Particular solutions in a convex quadrilateral

The vertices are A(0, 0), B(4, 0), C(1, 3) and D(0, 1), anticlockwise. Enclose the lowest eigenvalues of the continuum −∇² with hard walls.

Bounds are rounded outwards (lower ones down, upper ones up), and the relative error ε is rounded up.

In polar coordinates about a corner, with θ = 0 on the next side and continuous across the polygon, write [ν] = J_ν(1.87r) sin νθ. If ν is a multiple of 180°/angle, this vanishes on both adjacent sides. The sum u of the terms below solves −∇²u = 1.87²u exactly, and is fitted to be small on the walls. Every fit starts from an accurate finite-element estimate of the level.

corner | angle | terms | r, θ at (1.4, 1) | value there
A | 90° | 0.13[2] + 0.22[4] + 0.52[6] | 1.720, 35.5° | 0.077
B | 45° | 0.57[4] | 2.786, 24.0° | 0.226
C | 71.57° | 0.11[2.515] + 0.02[5.030] | 2.040, 37.9° | 0.049
D | 153.43° | 0.85[1.173] − 0.86[2.346] − 0.74[3.519] − 0.26[4.693] + 0.07[5.866] | 1.400, 90.0° | 0.649

side | u at its midpoint, corner by corner | proved bound on its size along the side
AB | −0.009 + 0.026 = 0.017 | 0.021
BC | 0.051 − 0.040 = 0.011 | 0.023
CD | −0.0018 + 0.0067 = 0.0049 | 0.020
DA | 0.0037 + 0.0075 = 0.0112 | 0.016

On the disc of radius 1 about (1.4, 1), the angular mean of u is 1.001 J₀(1.87r), whose square integrates to 1.001²π×1²(J₀² + J₁²), with J₀ = 0.299 and J₁ = 0.582 at the rim. So ‖u‖ ≥ 1.16. Then ε = (wall maximum)√area/‖u‖ ≤ 0.023√6.5/1.16 ≤ 0.051, and Moler–Payne puts a level between 1.87²/(1 ± ε), in [3.32, 3.69]. It is λ₁, since finite elements prove λ₂ ≥ 7.38. Longer sums, with the wavenumber refitted, give:

terms | relative error ε | lower | upper | time
16 | 0.0098 | 3.471 | 3.541 | 70 ms
24 | 0.00017 | 3.5054 | 3.5067 | 90 ms
32 | 2.0×10⁻⁵ | 3.50599 | 3.50614 | 0.1 s
40 | 1.9×10⁻⁶ | 3.506053 | 3.506068 | 0.2 s
48 | 9.1×10⁻⁷ | 3.5060573 | 3.5060638 | 0.2 s

With one corner left out and all 32 terms placed at the others, ε is 0.021 without D (ν = 1.173), 0.00034 without A (ν = 2), 0.00020 without B (ν = 4) and 0.00020 without C (ν = 2.515).

Higher levels are enclosed in the same way, and numbered by finite-element bounds on their neighbours.

level | the one before ≤ | the next ≥ | ε, 48 terms | enclosure
2 | 3.51 | 8.94 | 5.5×10⁻⁷ | 7.4521802 to 7.4521885
3 | 7.46 | 12.3 | 3.2×10⁻⁷ | 9.0505382 to 9.0505441
4 | 9.06 | 15.2 | 9.6×10⁻⁶ | 12.56935 to 12.56960